Three-index conditions on a few orbitals: ammonia oxide (H₃NO) with N–O at 1.9 Å, (8e, 8o)

The model geometry is C3v, with these bond lengths in Å: N–O 1.31; each N–H 1.05. Angle: H1–N–H2 103°. From there N–O is set to 1.9 Å, the pieces moving rigidly. H is the Coulomb Hamiltonian of 8 electrons in the 8 natural orbitals of a ¹A′ CASSCF/def2-SVP solution, with 5 inner orbitals (4 a′, 1 a″) kept full. This finite model is defined by its integrals in double precision, and its lower bounds say nothing about the continuum.

Orbitals (Cs labels; main atomic weights):
1 (a′): σ(N–H); N 2s 55%, H 1s 37%
2 (a′): σ(N–H1); N 2p 61%, H1 1s 25%
3 (a″): σ(N–H2, N–H3); N 2p 61%, H2/H3 1s 38%
4 (a′): σ(N–O); N 2p 64%, O 2p 20%
5 (a′): σ*(N–O); O 2p 59%, N 2p 16%, non-valence 23%
6 (a′): σ*(N–H1); H1 1s 38%, N 2p 33%
7 (a″): σ*(N–H2, N–H3); H2/H3 1s 58%, N 2p 33%
8 (a′): σ*(N–H); H 1s 55%, N 2s 28%

The determinant Φ with occupations |22220000⟩ lies at −130.7800 hartree. E is H's lowest singlet eigenvalue, in millihartree (mEh) from there, and −E will be called the correlation energy. On which orbitals must T1 and T2′ be imposed to mend the DQG lower bound?

Energy bounds are rounded outwards (lower ones down, upper ones up). The gaps and percentages that follow come from the printed numbers.

⟨H⟩ is linear in the one- and two-electron density matrices (the moments), so its minimum under conditions that every state obeys is a lower bound, here certified in interval arithmetic. The minimizing moments are called the optimum. With annihilators a, occupations n = a†a and their total N, ⟨B†B⟩ ≥ 0 for any linear combination B of monomials aa (D), a†a† (Q) or a†a (G). For aaa (T1) or a†aa (T2), the three-electron terms cancel in ⟨B†B + BB†⟩ ≥ 0. T2′ is ⟨B†B + CC†⟩ ≥ 0, where C is of type a†aa and B adds single annihilators to it. The moments are spin-invariant, and obey the sum rules ⟨X(N − 8)⟩ = ⟨XS_z⟩ = 0 for X = 1 or a†a.

Full CI (924 ¹A′ functions) gives a state Ψ with the leading weights |22220000⟩ 0.943, |22202000⟩ 0.015, |20220200⟩ 0.0047, |22020020⟩ 0.0047, |11220101⟩ 0.0045, |12120011⟩ 0.0045 and occupations 1.982, 1.972, 1.972, 1.956, 0.043, 0.027, 0.027, 0.022. Ψ proves E ≤ −123.740 and is numerically exact, so a lower bound's gap to that is its own slack. DQG gives E ≥ −138.94 in 0.4 s, a gap of 15.20 mEh, or 12% of the correlation energy.

Restricted to k orbitals, T1 and T2′ are matrices with one row for each operator, or k(2k² − k + 1) spin-adapted rows. The DQG optimum, with (uncertified) occupations 1.975, 1.969, 1.969, 1.951, 0.049, 0.031, 0.031, 0.025, violates them by over 10⁻⁵ on 7 of the 28 pairs, 42 of the 56 triples and 70 of the 70 quadruples of orbitals. An eigenvalue is the least value of a condition's mean square over B with coefficients of norm 1. Each line below adds the conditions on one of the most violated sets to DQG, or on all sets of a size at once, as separate matrices.
orbitals | rows | lowest eigenvalue | E ≥ | DQG gap closed
{1,6} | 14 | −0.0014 | −138.93 | 0.1%
{1,7} | 14 | −0.0014 | −138.93 | 0.1%
{1,4,6} | 48 | −0.0032 | −138.86 | 0.5%
{1,4,7} | 48 | −0.0032 | −138.86 | 0.5%
{1,4,8} | 48 | −0.0030 | −138.73 | 1.4%
{1,4,5,8} | 116 | −0.011 | −135.50 | 23%
{1,2,6,8} | 116 | −0.0064 | −137.51 | 9.4%
{2,4,5,6} | 116 | −0.0055 | −138.07 | 5.7%
{2,4,5,8} | 116 | −0.0054 | −138.48 | 3.0%
all pairs | 392 | – | −138.91 | 0.2%
all triples | 2688 | – | −137.92 | 6.7%
all quadruples | 8120 | – | −133.34 | 37%

Now grow the best of those quadruples, 1 [σ(N–H)], 4 [σ(N–O)], 5 [σ*(N–O)] and 8 [σ*(N–H)], by adding each time the orbital that exposes the lowest eigenvalue. The DQG optimum violates T1 on the set. Take B₁ = a₄↑a₁↓a₁↑ and B₂ = a₈↓a₅↑a₄↑ (braces are anticommutators).
rounded mean of | Ψ | DQG
{B₁†, B₁} = n₁↑n₁↓n₄↑ + (1−n₁↑)(1−n₁↓)(1−n₄↑) = 1 − n₁↑ − n₁↓ − n₄↑ + n₁↑n₁↓ + n₁↑n₄↑ + n₁↓n₄↑ | 0.9645 | 0.9715
{B₂†, B₂} = n₄↑n₅↑n₈↓ + (1−n₄↑)(1−n₅↑)(1−n₈↓) | 0.0014 | −0.0004
{B₁†, B₂} = [n₄↑ + (1−n₄↑)]a†₁↑a†₁↓a₈↓a₅↑ = a†₁↑a†₁↓a₈↓a₅↑ | −0.0044 | −0.0401
The last column's −0.0004 for B₂ is already impossible, and the cross term makes it worse. For B = B₁ + 15B₂, ⟨B†B + BB†⟩ = 0.9715 − 225×0.0004 − 30×0.0401 = −0.3215, against 1.1475 in Ψ.
The DQG optimum violates T2′ on the set. Take B₁ = a†₁↓a₈↑a₅↑ and B₂ = a†₈↓a₈↑a₁↑.
rounded mean of | Ψ | DQG
{B₁†, B₁} = (1−n₁↓)n₅↑n₈↑ + n₁↓(1−n₅↑)(1−n₈↑) = n₁↓ − n₁↓n₅↑ − n₁↓n₈↑ + n₅↑n₈↑ | 0.9642 | 0.9688
{B₂†, B₂} = n₁↑n₈↑(1−n₈↓) + (1−n₁↑)(1−n₈↑)n₈↓ | 0.0037 | −0.0002
{B₁†, B₂} = −[n₈↑ + (1−n₈↑)]a†₅↑a†₈↓a₁↓a₁↑ = −a†₅↑a†₈↓a₁↓a₁↑ | 0.0044 | 0.0401
The last column's −0.0002 for B₂ is already impossible, and the cross term makes it worse. For B = B₁ − 15B₂, ⟨B†B + BB†⟩ = 0.9688 − 225×0.0002 − 30×0.0401 = −0.2792, against 1.6647 in Ψ. With 116 rows on {1,4,5,8} (0.4 s), E ≥ −135.50: 23% of the DQG gap is closed.

Adding orbital 2, 3, 6 or 7 would expose an eigenvalue of −0.0027, −0.0023, −0.0023 or −0.0018, so 2 [σ(N–H1)] is next. The previous optimum violates T2′ on the enlarged set. Take B₁ = a†₂↓a₅↑a₁↑ and B₂ = a†₂↓a₅↑a₄↑.
rounded mean of | Ψ | optimum
{B₁†, B₁} = n₁↑(1−n₂↓)n₅↑ + (1−n₁↑)n₂↓(1−n₅↑) = n₂↓ − n₁↑n₂↓ + n₁↑n₅↑ − n₂↓n₅↑ | 0.0075 | 0.0075
{B₂†, B₂} = (1−n₂↓)n₄↑n₅↑ + n₂↓(1−n₄↑)(1−n₅↑) | 0.0014 | −0.0002
{B₁†, B₂} = [(1−n₂↓)n₅↑ − n₂↓(1−n₅↑)]a†₁↑a₄↑ = −(n₂↓ − n₅↑)a†₁↑a₄↑ | 0.0015 | 0.0023
The last column's −0.0002 for B₂ is already impossible, and the cross term makes it worse. For B = B₁ − 2B₂, ⟨B†B + BB†⟩ = 0.0075 − 4×0.0002 − 4×0.0023 = −0.0025, against 0.0071 in Ψ. With 230 rows on {1,2,4,5,8} (0.8 s), E ≥ −135.15: 25% of the DQG gap is closed.

Adding orbital 3, 6 or 7 would expose an eigenvalue of −0.0033, −0.0065 or −0.0027, so 6 [σ*(N–H1)] is next. The previous optimum violates T1 on the enlarged set. Take B₁ = a₈↓a₈↑a₆↑ and B₂ = a₆↑a₂↓a₂↑.
rounded mean of | Ψ | optimum
{B₁†, B₁} = n₆↑n₈↑n₈↓ + (1−n₆↑)(1−n₈↑)(1−n₈↓) = 1 − n₆↑ − n₈↑ − n₈↓ + n₆↑n₈↑ + n₆↑n₈↓ + n₈↑n₈↓ | 0.9723 | 0.9759
{B₂†, B₂} = n₂↑n₂↓n₆↑ + (1−n₂↑)(1−n₂↓)(1−n₆↑) | 0.0019 | 0.0007
{B₁†, B₂} = [n₆↑ + (1−n₆↑)]a†₈↑a†₈↓a₂↓a₂↑ = a†₈↑a†₈↓a₂↓a₂↑ | −0.0279 | −0.0370
In the last column the cross term's size exceeds the Cauchy–Schwarz limit √(0.9759×0.0007) = 0.0261. For B = B₁ + 19B₂, ⟨B†B + BB†⟩ = 0.9759 + 361×0.0007 − 38×0.0370 = −0.1774, against 0.5980 in Ψ.
The previous optimum violates T2′ on the enlarged set. Take B₁ = a†₂↓a₈↑a₆↑, B₂ = a†₈↓a₆↑a₂↑ and B₃ = a†₅↓a₆↑a₂↑.
rounded mean of | Ψ | optimum
{B₁†, B₁} = (1−n₂↓)n₆↑n₈↑ + n₂↓(1−n₆↑)(1−n₈↑) = n₂↓ − n₂↓n₆↑ − n₂↓n₈↑ + n₆↑n₈↑ | 0.97196 | 0.97582
{B₂†, B₂} = n₂↑n₆↑(1−n₈↓) + (1−n₂↑)(1−n₆↑)n₈↓ | 0.00234 | 0.00167
{B₃†, B₃} = n₂↑(1−n₅↓)n₆↑ + (1−n₂↑)n₅↓(1−n₆↑) | 0.00197 | 0.00079
{B₁†, B₂} = [n₆↑ + (1−n₆↑)]a†₈↑a†₈↓a₂↓a₂↑ = a†₈↑a†₈↓a₂↓a₂↑ | −0.02791 | −0.03701
{B₁†, B₃} = −[n₆↑ + (1−n₆↑)]a†₅↓a†₈↑a₂↓a₂↑ = −a†₅↓a†₈↑a₂↓a₂↑ | 0.00261 | 0.00207
{B₂†, B₃} = −[n₂↑n₆↑ − (1−n₂↑)(1−n₆↑)]a†₅↓a₈↓ = (1 − n₂↑ − n₆↑)a†₅↓a₈↓ | −0.00006 | 0.00065
For B = B₁ + 20B₂ − 14B₃, the last column gives ⟨B†B + BB†⟩ = 0.97582 + 400×0.00167 + 196×0.00079 − 40×0.03701 − 28×0.00207 − 560×0.00065 = −0.10370, against 1.13820 in Ψ. With 402 rows on {1,2,4,5,6,8} (1.8 s), E ≥ −131.48: 49% of the DQG gap is closed.

Adding orbital 3 or 7 would expose an eigenvalue of −0.0026 or −0.0037, so 7 [σ*(N–H2, N–H3)] is next. The previous optimum violates T1 on the enlarged set. Take B₁ = a₇↑a₅↑a₁↓, B₂ = a₇↑a₅↓a₄↑ and B₃ = a₇↑a₅↑a₄↓.
rounded mean of | Ψ | optimum
{B₁†, B₁} = n₁↓n₅↑n₇↑ + (1−n₁↓)(1−n₅↑)(1−n₇↑) = 1 − n₁↓ − n₅↑ − n₇↑ + n₁↓n₅↑ + n₁↓n₇↑ + n₅↑n₇↑ | 0.00655 | 0.00637
{B₂†, B₂} = n₄↑n₅↓n₇↑ + (1−n₄↑)(1−n₅↓)(1−n₇↑) | 0.00671 | 0.00620
{B₃†, B₃} = n₄↓n₅↑n₇↑ + (1−n₄↓)(1−n₅↑)(1−n₇↑) | 0.00477 | 0.00297
{B₁†, B₂} = [n₇↑ + (1−n₇↑)]a†₁↓a†₅↑a₅↓a₄↑ = a†₁↓a†₅↑a₅↓a₄↑ | 0.00013 | 0.00019
{B₁†, B₃} = [n₅↑n₇↑ − (1−n₅↑)(1−n₇↑)]a†₁↓a₄↓ = −(1 − n₅↑ − n₇↑)a†₁↓a₄↓ | 0.00146 | 0.00265
{B₂†, B₃} = [n₇↑ + (1−n₇↑)]a†₄↑a†₅↓a₅↑a₄↓ = a†₄↑a†₅↓a₅↑a₄↓ | −0.00425 | −0.00406
For B = B₁ − B₂ − 2B₃, the last column gives ⟨B†B + BB†⟩ = 0.00637 + 0.00620 + 4×0.00297 − 2×0.00019 − 4×0.00265 − 4×0.00406 = −0.00277, against 0.00924 in Ψ.
The previous optimum violates T2′ on the enlarged set. Take B₁ = a†₆↓a₆↑a₅↑, B₂ = a†₈↓a₈↑a₅↑, B₃ = a†₇↓a₇↑a₅↑ and B₄ = a†₄↓a₅↑a₄↑.
rounded mean of | Ψ | optimum
{B₁†, B₁} = n₅↑n₆↑(1−n₆↓) + (1−n₅↑)(1−n₆↑)n₆↓ = n₆↓ + n₅↑n₆↑ − n₅↑n₆↓ − n₆↑n₆↓ | 0.00626 | 0.00576
{B₂†, B₂} = n₅↑n₈↑(1−n₈↓) + (1−n₅↑)(1−n₈↑)n₈↓ | 0.00611 | 0.00518
{B₃†, B₃} = n₅↑n₇↑(1−n₇↓) + (1−n₅↑)(1−n₇↑)n₇↓ | 0.00626 | 0.00434
{B₄†, B₄} = n₄↑(1−n₄↓)n₅↑ + (1−n₄↑)n₄↓(1−n₅↑) | 0.00200 | 0.00199
{B₁†, B₂} = [n₅↑ + (1−n₅↑)]a†₆↑a†₈↓a₈↑a₆↓ = a†₆↑a†₈↓a₈↑a₆↓ | −0.00237 | −0.00287
{B₁†, B₃} = [n₅↑ + (1−n₅↑)]a†₆↑a†₇↓a₇↑a₆↓ = a†₆↑a†₇↓a₇↑a₆↓ | −0.00164 | −0.00169
{B₁†, B₄} = −[n₅↑ + (1−n₅↑)]a†₄↓a†₆↑a₆↓a₄↑ = −a†₄↓a†₆↑a₆↓a₄↑ | −0.00073 | −0.00108
{B₂†, B₃} = [n₅↑ + (1−n₅↑)]a†₇↓a†₈↑a₈↓a₇↑ = a†₇↓a†₈↑a₈↓a₇↑ | −0.00237 | −0.00205
{B₂†, B₄} = −[n₅↑ + (1−n₅↑)]a†₄↓a†₈↑a₈↓a₄↑ = −a†₄↓a†₈↑a₈↓a₄↑ | −0.00015 | −0.00044
{B₃†, B₄} = −[n₅↑ + (1−n₅↑)]a†₄↓a†₇↑a₇↓a₄↑ = −a†₄↓a†₇↑a₇↓a₄↑ | −0.00073 | −0.00153
For B = B₁ + B₂ + B₃ + B₄, the last column gives ⟨B†B + BB†⟩ = 0.00576 + 0.00518 + 0.00434 + 0.00199 − 2×0.00287 − 2×0.00169 − 2×0.00108 − 2×0.00205 − 2×0.00044 − 2×0.00153 = −0.00205, against 0.00465 in Ψ. With 644 rows on {1,2,4,5,6,7,8} (2.6 s), E ≥ −130.06: 58% of the DQG gap is closed.

Orbital 3 [σ(N–H2, N–H3)] comes last. With 968 rows on {1,2,3,4,5,6,7,8} (5.7 s), E ≥ −124.225: 97% of the DQG gap is closed, and 0.485 mEh (0.39% of the correlation energy) is left.

Leaving one orbital out loses part of the full gain, from DQG to T1 and T2′ on all orbitals:
orbital | occupation in Ψ | E ≥ | share of the full gain lost
1 [σ(N–H)] | 1.982 | −132.66 | 57%
2 [σ(N–H1)] | 1.972 | −130.54 | 43%
3 [σ(N–H2, N–H3)] | 1.972 | −130.06 | 40%
4 [σ(N–O)] | 1.956 | −131.09 | 47%
5 [σ*(N–O)] | 0.043 | −130.19 | 41%
6 [σ*(N–H1)] | 0.027 | −130.56 | 43%
7 [σ*(N–H2, N–H3)] | 0.027 | −130.19 | 41%
8 [σ*(N–H)] | 0.022 | −131.50 | 49%

So 6 of the 8 orbitals, with 42% of the rows, bring 51% of what all 8 gain.